Limits on short-range order in an alloy on the simple cubic lattice

The infinite simple cubic lattice consists of the integer points (x, y, z), with metric R² = x² + y² + z². A fraction θ of the sites hold solute atoms (n = 1), and the rest host atoms (n = 0). Each symmetry class of pairs has a mean P = ⟨nᵢnⱼ⟩ and a Warren–Cowley parameter α = (P − θ²)/(θ − θ²).

class | R² | example | pairs per site
1 | 1 | (0,0,0) to (1,0,0) | 3
2 | 2 | (0,0,0) to (1,1,0) | 6
3 | 3 | (0,0,0) to (1,1,1) | 4
4 | 4 | (0,0,0) to (2,0,0) | 3

Bound α₄ from both sides, over all arrangements with (θ, α₁, α₂, α₃) = (1/4, −0.25, 0.15, 0), (2/5, −0.1, 0.2, −0.6), (2/5, −0.6, 0.7, −0.5), (1/4, −0.15, 0.35, 0.2), (1/5, 0.5, 0.1, −0.2), (1/2, −0.5, 0.25, −0.2), (1/2, −0.25, −0.1, 0.15), (1/5, 0.5, 0.3, −0.05) or (1/4, 0.6, 0.25, −0.15).

An inequality that holds in every state of a small cluster can be averaged over all the cluster's symmetry images. That makes it a linear constraint on the moments (θ, P₁, P₂, P₃, P₄) in any configuration, periodic or not. Below, a, b, c, … are the values on a cluster's sites, in order, and brackets give the classes of their pairs. Coexisting domains of periodic structures attain any weighted mean of their moments.

For (1/4, −0.25, 0.15, 0), P = (1 + 3α)/16.
Trivially P₁ ≥ 0, so α₁ ≥ −1/3. Let I be the pure host, with moments (0, 0, 0, 0, 0). Let II be solute atoms only at (0,0,0), (1,1,0), (0,2,0), with periods (1,0,1), (1,2,−1), (−1,2,1) (8-site cell, space group Cmmm), with moments (3/8, 0, 13/48, 0, 1/4). The mixture (1/3) I + (2/3) II attains it.
On the pair a (0,0,0), b (1,0,0) [in class 1], L₁ = ⟨b(1−a)⟩ = θ − P₁ ≥ 0.
P₁ = θ − L₁ ≤ 1/4, so α₁ ≤ 1. Let III be the pure solute, with moments (1, 1, 1, 1, 1). The mixture (3/4) I + (1/4) III attains it.

Now fix α₁ = −0.25, so that P₁ = 1/64.
Trivially P₂ ≥ 0, so α₂ ≥ −1/3. Let IV be solute atoms only at (0,0,0), with periods (1,1,1), (1,−1,1), (−1,1,1) (4-site cell, space group Im-3m), with moments (1/4, 0, 0, 1/4, 1/4). Let V be solute atoms only at (0,0,0), with periods (1,0,0), (0,2,0), (0,0,2) (4-site cell, space group P4/mmm), with moments (1/4, 1/12, 0, 0, 1/4). The mixture (13/16) IV + (3/16) V attains it.
On (0,0,0), (1,1,0) [in class 2], L₂ = ⟨a(1−b)⟩ = θ − P₂ ≥ 0.
P₂ = θ − L₂ ≤ 1/4, so α₂ ≤ 1. Let VI be solute atoms only where x + y + z ≡ 0 mod 2 (2-site cell, rock-salt order), with moments (1/2, 0, 1/2, 0, 1/2). The mixture (33/64) I + (15/32) VI + (1/64) III attains it.

Now fix α₂ = 0.15, so that P₁ = 1/64 and P₂ = 29/320.
Trivially P₃ ≥ 0, so α₃ ≥ −1/3. Let VII be solute atoms only at (0,0,0), with periods (1,0,1), (1,0,−1), (0,2,0) (4-site cell, space group P4/mmm), with moments (1/4, 0, 1/12, 0, 1/4). Let VIII be solute atoms only at (0,0,0), (0,0,3), with periods (1,0,0), (0,2,2), (0,2,−2) (8-site cell, space group Cmmm), with moments (1/4, 1/8, 1/24, 0, 1/12). The mixture (3/80) I + (4/5) VII + (1/8) VIII + (3/80) VI attains it.
On the right triangle a (0,0,0), b (1,1,0), c (0,0,1) [ac in class 1; ab in 2; bc in 3], the integer N = a−b+c has ⟨N⟩ = θ and ⟨N²⟩ = 3θ + 2P₁ − 2P₂ − 2P₃, so N(N−1) ≥ 0 gives L₃ = θ + P₁ − P₂ − P₃ ≥ 0.
P₃ = θ + P₁ − P₂ − L₃ ≤ 7/40, so α₃ ≤ 3/5. Let IX be solute atoms only where y + z ≡ 0 mod 2 (2-site cell, space group P4/mmm), with moments (1/2, 1/6, 1/6, 1/2, 1/2). The mixture (39/160) I + (41/80) IV + (3/20) VI + (3/32) IX attains it.

Now fix α₃ = 0, so that P₁ = 1/64, P₂ = 29/320 and P₃ = 1/16.
Trivially P₄ ≥ 0, so α₄ ≥ −1/3. Let X be solute atoms only where 3x + y + 2z ≡ 0 mod 7 (7-site cell, space group R-3), with moments (1/7, 0, 0, 1/28, 0). Let XI be solute atoms only at (0,0,0), (0,0,1), with periods (1,0,1), (1,2,−1), (−1,2,1) (8-site cell, space group Cmcm), with moments (1/4, 1/12, 1/24, 0, 0). Let XII be solute atoms only where x + y − z ≡ 0 mod 3 (3-site cell, space group P-3m1), with moments (1/3, 0, 1/6, 1/12, 0). Let XIII be solute atoms only where x + y − z ≡ 0, 1 mod 4 (4-site cell, space group R-3m), with moments (1/2, 1/4, 1/4, 1/4, 0). The mixture (1/40) I + (63/160) X + (3/40) XI + (15/32) XII + (3/80) XIII attains it.
On (0,0,0), (2,0,0) [in class 4], L₄ = ⟨b(1−a)⟩ = θ − P₄ ≥ 0.
P₄ = θ − L₄ ≤ 1/4, so α₄ ≤ 1. The mixture (21/160) I + (1/4) IV + (3/10) VII + (3/16) V + (21/160) VI attains it. These bounds on α₄ span 100% of a lone pair's range, −1/3 to 1.

For (2/5, −0.1, 0.2, −0.6), P = (4 + 6α)/25, so P₁ = 17/125, P₂ = 26/125 and P₃ = 2/125.
On the tetrahedron a (−1,0,0), b (1,0,0), c (0,−1,1), d (0,1,1) [ac, ad, bc, bd in 3; ab, cd in 4], N = a+b+c+d has ⟨N⟩ = 4θ and ⟨N²⟩ = 4θ + 8P₃ + 4P₄, so (N−1)(N−2) ≥ 0 gives L₅ = 1 − 4θ + 4P₃ + 2P₄ ≥ 0.
P₄ = (4θ + L₅ − 1 − 4P₃)/2 ≥ 67/250, so α₄ ≥ 9/20. Let XIV be solute atoms only where z ≡ 0 mod 2 (2-site cell, space group P4/mmm), with moments (1/2, 1/3, 1/6, 0, 1/2). The mixture (44/125) XI + (9/125) XII + (123/500) VI + (1/25) XIII + (29/100) XIV attains it.
P₄ = θ − L₄ ≤ 2/5, so α₄ ≤ 1. The mixture (6/125) I + (38/125) V + (3/10) VI + (4/125) IX + (79/250) XIV attains it. These bounds on α₄ span 33% of a lone pair's range, −2/3 to 1. They rule out α₄ = 0.

For (2/5, −0.6, 0.7, −0.5), P = (4 + 6α)/25, so P₁ = 2/125, P₂ = 41/125 and P₃ = 1/25.
On (0,0,0), (2,0,0), (1,1,0) [ac, bc in 2; ab in 4], (a+b−c)(a+b−c−1) ≥ 0 gives L₆ = θ − 2P₂ + P₄ ≥ 0.
P₄ = 2P₂ + L₆ − θ ≥ 32/125, so α₄ ≥ 2/5. Let XV be solute atoms only where x + y − z ≡ 0, 1 mod 5 (5-site cell, space group R-3m), with moments (2/5, 1/5, 1/5, 3/20, 0). The mixture (9/125) I + (42/125) XII + (2/25) XV + (64/125) VI attains it.
P₄ = θ − L₄ ≤ 2/5, so α₄ ≤ 1. The mixture (9/125) I + (14/125) IV + (18/125) V + (81/125) VI + (3/125) IX attains it. These bounds on α₄ span 36% of a lone pair's range, −2/3 to 1. They rule out α₄ = 0.

For (1/4, −0.15, 0.35, 0.2), P = (1 + 3α)/16, so P₁ = 11/320, P₂ = 41/320 and P₃ = 1/10.
On a (−1,0,0), b (0,0,0), c (1,0,0), d (0,−1,1), e (0,1,1) [ab, bc in 1; bd, be in 2; ad, ae, cd, ce in 3; ac, de in 4], N = a+b+c−d−e has ⟨N⟩ = θ and ⟨N²⟩ = 5θ + 4P₁ − 4P₂ − 8P₃ + 4P₄, so N(N−1) ≥ 0 gives L₇ = θ + P₁ − P₂ − 2P₃ + P₄ ≥ 0.
P₄ = P₂ + 2P₃ + L₇ − θ − P₁ ≥ 7/160, so α₄ ≥ −1/10. The mixture (3/10) I + (3/40) IV + (9/16) XII + (3/80) XIII + (1/40) III attains it.
P₄ = θ − L₄ ≤ 1/4, so α₄ ≤ 1. The mixture (27/80) I + (5/32) IV + (27/160) V + (69/320) VI + (39/320) IX attains it. These bounds on α₄ span 83% of a lone pair's range, −1/3 to 1.

For (1/5, 0.5, 0.1, −0.2), P = (1 + 4α)/25, so P₁ = 3/25, P₂ = 7/125 and P₃ = 1/125.
On the centred octahedron a (0,0,−1), b (0,−1,0), c (−1,0,0), d (0,0,0), e (1,0,0), f (0,1,0), g (0,0,1) [ad, bd, cd, de, df, dg in 1; ab, ac, ae, af, bc, be, bg, cf, cg, ef, eg, fg in 2; ag, bf, ce in 4], N = a+b+c−3d+e+f+g has ⟨N⟩ = 3θ and ⟨N²⟩ = 15θ − 36P₁ + 24P₂ + 6P₄, so N(N−1) ≥ 0 gives L₈ = 2θ − 6P₁ + 4P₂ + P₄ ≥ 0.
P₄ = 6P₁ + L₈ − 2θ − 4P₂ ≥ 12/125, so α₄ ≥ 7/20. Let XVI be solute atoms only where z ≡ 0 mod 3 (3-site cell, space group P4/mmm), with moments (1/3, 2/9, 1/9, 0, 2/9). Let XVII be solute atoms only where 3y + 2z ≡ 0, 1, 3, 10 mod 12 (12-site cell, space group Cmmm), with moments (1/3, 2/9, 5/36, 1/12, 1/9). The mixture (8/25) I + (8/25) VIII + (33/125) XVI + (12/125) XVII attains it.
P₄ = θ − L₄ ≤ 1/5, so α₄ ≤ 1. The mixture (67/125) I + (16/125) V + (2/125) IX + (8/25) XIV attains it. These bounds on α₄ span 52% of a lone pair's range, −1/4 to 1. They rule out α₄ = 0.

For (1/2, −0.5, 0.25, −0.2), P = (1 + α)/4, so P₁ = 1/8, P₂ = 5/16 and P₃ = 1/5.
On (0,0,0), (1,0,0), (2,0,0) [ab, bc in 1; ac in 4], (a+b+c−1)(a+b+c−2) ≥ 0 gives L₉ = 1 − 3θ + 2P₁ + P₄ ≥ 0.
P₄ = 3θ + L₉ − 1 − 2P₁ ≥ 1/4, so α₄ ≥ 0. Let XVIII be solute atoms only where 2x + 2y + z ≡ 0, 1 mod 4 (4-site cell, space group I4/mmm), with moments (1/2, 1/12, 1/3, 1/4, 1/3). Let XIX be solute atoms only where x + 2y − z ≡ 0, 1 mod 4 (4-site cell, space group Cmcm), with moments (1/2, 1/6, 1/4, 1/4, 1/6). Let XX be host atoms only where x + y − z ≡ 0 mod 3 (3-site cell, space group P-3m1), with moments (2/3, 1/3, 1/2, 5/12, 1/3). The mixture (1/40) XII + (1/5) VI + (1/10) XVIII + (13/20) XIX + (1/40) XX attains it.
P₄ = θ − L₄ ≤ 1/2, so α₄ ≤ 1. The mixture (1/320) I + (69/160) VI + (63/160) IX + (27/160) XIV + (1/320) III attains it. These bounds on α₄ span 50% of a lone pair's range, −1 to 1.

For (1/2, −0.25, −0.1, 0.15), P = (1 + α)/4, so P₁ = 3/16, P₂ = 9/40 and P₃ = 23/80.
On the sites of L₈, N = a+b+c+d+e+f+g has ⟨N⟩ = 7θ and ⟨N²⟩ = 7θ + 12P₁ + 24P₂ + 6P₄, so (N−3)(N−4) ≥ 0 gives L₁₀ = 2 − 7θ + 2P₁ + 4P₂ + P₄ ≥ 0.
P₄ = 7θ + L₁₀ − 2 − 2P₁ − 4P₂ ≥ 9/40, so α₄ ≥ −1/10. Let XXI be solute atoms only where 2y + z ≡ 0, 1 mod 4 (4-site cell, space group Cmmm), with moments (1/2, 1/4, 1/6, 1/4, 1/3). The mixture (3/20) IX + (3/5) XIX + (3/20) XXI + (1/10) XIII attains it.
P₄ = θ − L₄ ≤ 1/2, so α₄ ≤ 1. The mixture (1/160) I + (13/80) VI + (9/16) IX + (21/80) XIV + (1/160) III attains it. These bounds on α₄ span 55% of a lone pair's range, −1 to 1.

For (1/5, 0.5, 0.3, −0.05), P = (1 + 4α)/25, so P₁ = 3/25, P₂ = 11/125 and P₃ = 4/125.
On a (1,0,−1), b (0,−1,0), c (0,0,0), d (1,0,0), e (0,1,0), f (1,0,1) [ad, bc, cd, ce, df in 1; ac, bd, cf, de in 2; ab, ae, bf, ef in 3; af, be in 4], N = a+b−c−d+e+f has ⟨N⟩ = 2θ and ⟨N²⟩ = 6θ − 6P₁ − 8P₂ + 8P₃ + 4P₄, so N(N−1) ≥ 0 gives L₁₁ = 2θ − 3P₁ − 4P₂ + 4P₃ + 2P₄ ≥ 0.
P₄ = (3P₁ + 4P₂ + L₁₁ − 2θ − 4P₃)/2 ≥ 23/250, so α₄ ≥ 13/40. Let XXII be solute atoms only where x + y − z ≡ 0 mod 4 (4-site cell, space group R-3m), with moments (1/4, 0, 1/8, 0, 0). Let XXIII be solute atoms only where x + y − z ≡ 0, 1, 2 mod 6 (6-site cell, space group P-3m1), with moments (1/2, 1/3, 1/3, 1/4, 1/6). The mixture (111/250) I + (4/75) XXII + (87/250) XVI + (1/15) XV + (11/125) XXIII attains it.
P₄ = θ − L₄ ≤ 1/5, so α₄ ≤ 1. The mixture (307/500) I + (9/250) VI + (9/250) IX + (3/10) XIV + (7/500) III attains it. These bounds on α₄ span 54% of a lone pair's range, −1/4 to 1. They rule out α₄ = 0.

For (1/4, 0.6, 0.25, −0.15), P = (1 + 3α)/16, so P₁ = 7/40, P₂ = 7/64 and P₃ = 11/320.
On a cluster of 9 sites, optimized weights (not listed), checked on all 2⁹ states, give L₁₂ = 29θ − 32P₁ − 35P₂ + 34P₃ + 6P₄ ≥ 0.
P₄ = (32P₁ + 35P₂ + L₁₂ − 29θ − 34P₃)/6 ≥ 323/1920, so α₄ ≥ 203/360. Let XXIV be solute atoms only where z ≡ 0, 1 mod 4 (4-site cell, space group P4/mmm), with moments (1/2, 5/12, 1/3, 1/4, 1/3). The mixture (207/640) I + (339/640) XVI + (3/320) VI + (11/80) XXIV attains it.
P₄ = θ − L₄ ≤ 1/4, so α₄ ≤ 1. The mixture (171/320) I + (3/320) VI + (27/64) XIV + (11/320) III attains it. These bounds on α₄ span 33% of a lone pair's range, −1/3 to 1. They rule out α₄ = 0.

The searches whose results were kept took 0.5 s, with candidate clusters and inequalities already listed.